Slowest relaxation of a stirred mixture of 4 species

N particles react by
2A ⇌ A + C, k = 1 forward, 1 back
2A ⇌ 2C, k = 1 forward, 1 back
A + B ⇌ 2C, k = 1 forward, 2 back
A + C ⇌ B + C, k = 4 forward, 2 back
A + D ⇌ 2B, k = 4 forward, 1 back
2B ⇌ C + D, k = 1 forward, 4 back
B + D ⇌ C + D, k = 1 forward, 2 back
at rates k·nn′/N, or k·n(n − 1)/N for like reactants. Bound the master equation's least nonzero decay rate Δ, over all compositions, as N → ∞.

All bounds are rounded outwards (lower ones down, upper ones up). The percentage width comes from the printed bounds.

Write dp/dt = −Hp/N. Detailed balance holds at A:B:C:D = 1:2:1:1, so H is similar to a sum of positive terms hᵢⱼ, one for each pair of particles. Two particles: H = [[4,0,−1,0,−2], [0,1,0,0,−4], [−2,0,5,−2,0], [0,0,−4,2,0], [−2,−1,0,0,6]] on AA,AB,AC,BC,CC; H = [[4,−2,0,0], [−4,4,0,−4], [0,0,1,−2], [0,−2,−1,6]] on AD,BB,BD,CD; and H = 0 on any other pair. So a pair term has norm at most 8.805.

Upper bounds. The fractions obey a′ = −3a² − ab − 3ac − 4ad + b² + 2bc + 4c², b′ = −ab + 4ac + 8ad − 4b² − 2bc − bd + 2c² + 10cd, c′ = 3a² + 2ab − ac + b² + bd − 6c² − 6cd, d′ = −4ad + 2b² − 4cd. Near an equilibrium, linear observables are eigenfunctions up to an error of order 1/√N, so each nonzero eigenvalue x of the linearized dynamics is at least Δ. Among the species present, its matrix is minus the Jacobian. For absent species it is instead minus the rate matrix of one such particle in that background, which counts as lost when a reaction leaves two of them. For example, by composition A:B:C:D,
0:0:0:1 has [[4,0,0,0], [0,1,−2,0], [0,−1,6,0], [0,0,0,0]], x(x − 4)(x² − 7x + 4) = 0, so Δ ≤ (7 − √33)/2 ≤ 0.6278.
1:2:1:1 has [[15,−5,−9,4], [−10,20,−14,−16], [−9,−7,19,4], [4,−8,4,8]]/5, x(25x³ − 310x² + 1008x − 400) = 0, so Δ ≤ 0.4593.

Lower bounds. H² sums products of pair terms that coincide (≥ 0), share one particle (T) or are disjoint (R ≥ 0). If T + tR ≥ κH for n particles and some fixed t, averaging over the n-subsets of N particles gives T + tR(n − 3)/(N − 3) ≥ κH(N − 2)/(n − 2). For large N the left side is at most H², so Δ ≥ κ/(n − 2).

Lower bounds on Δ as n grows. Knabe's version uses only the n-particle gap ε and the pair term's norm, and the other columns are κ/(n − 2):
n | largest matrix | gap ε of H ≥ | Knabe (ε − 8.805)/(n − 2) | t = 0 | t = 1 | t = 100 | seconds
3 | 19 | 0.5933 | none | fails (≈ −4.0) | fails (≈ −4.0) | fails (≈ −4.0) | 0.02
4 | 34 | 0.9013 | none | fails (≈ −1.9) | fails (≈ −1.5) | fails (≈ −0.22) | 0.03
5 | 55 | 1.228 | none | fails (≈ −1.3) | fails (≈ −0.80) | 0.363 | 0.03
7 | 119 | 2.002 | none | fails (≈ −0.71) | fails (≈ −0.32) | 0.424 | 0.07
10 | 285 | 3.339 | none | fails (≈ −0.38) | fails (≈ −0.053) | 0.440 | 0.3

So 0.440 ≤ Δ ≤ 0.4593, a width of 4.2% of the upper bound. A worst state (uncertified) at n = 10, t = 100 has mean composition 20:36:20:24%, against 20:40:20:20% for the best equilibrium above.